Onsager's bound for 35 ions in a round harmonic trap

35 classical point ions move in three dimensions: 15 of kind A (charge q = 2, stiffness s = 1) and 20 of kind B (charge q = 3, stiffness s = 3). A pair at distance r has the energy qq′/r, and the trap gives each particle qsρ²/2, where ρ is its distance from the centre. Enclose the lowest energy E₀.

Bounds are rounded outwards (lower ones down, upper ones up). Percentage gaps come from the printed bounds.

Onsager's idea is to smear each charge over a ball of radius a. By Newton's theorem that can only lower the repulsions, and it adds the self-energy 3q²/(5a). The result is a charged fluid, whose energy is convex in its density, so it can't lie below the fluid's equilibrium.

The fluid. A layer that encloses the charge y balances at ρ³ = y/s, and adds (3/2)(sy²)^(1/3) per unit charge, whose integral is 0.9(sy⁵)^(1/3). Stiffer kinds lie inside, with empty gaps between them.
kind | y | ρ | energy
B | 0 to 60 | 0 to 2.714 | 1193.6
A | 60 to 90 | 3.915 to 4.481 | 799.1
The total is 1992.7.

Smearing also raises a particle's trap energy by (3/10)qsa². The two costs are least at a³ = q/s, when the ball has the fluid's density, and then total 0.9q²/a. The table uses the unrounded a.
kind | a | cost each | cost in all
A | 1.2599 | 2.85732 | 42.9
B | 1 | 8.1 | 162.0
Subtracting 204.9 gives E₀ ≥ 1787.8.

The best of 300 numerical descents gives 1787.8 ≤ E₀ ≤ 1804.8. Its particles lie at these ρ:
kind | fluid | crystal | 2a | median distance to the nearest particle of any kind
A | 3.91–4.48 | 15 at 4.12–4.14 | 2.52 | 2.54
B | 0.00–2.71 | 1 at 0.0003, 19 at 1.97–2.08 | 2.00 | 1.56

Overlapping balls account for 3.9% of the gap (uncertified, from unrounded values): 52 BB pairs within 2.00, the closest at 1.56. The rest is the smeared crystal's energy above the fluid's. Relative to the correlation energy, 187.9, by which the crystal undercuts the 1992.7 of the fluid, the gap is 9.0%. Other shapes, each at its best size, do no better:
smearing | lower bound | gap
hollow spheres | 1777.6 | 14%
Gaussian clouds | 1780.9 | 13%
balls of one radius, 1.046 | 1786.1 | 10%

By the virial theorem the trap holds a third of E₀, so in any ground state its energy is between 595.9 and 601.6.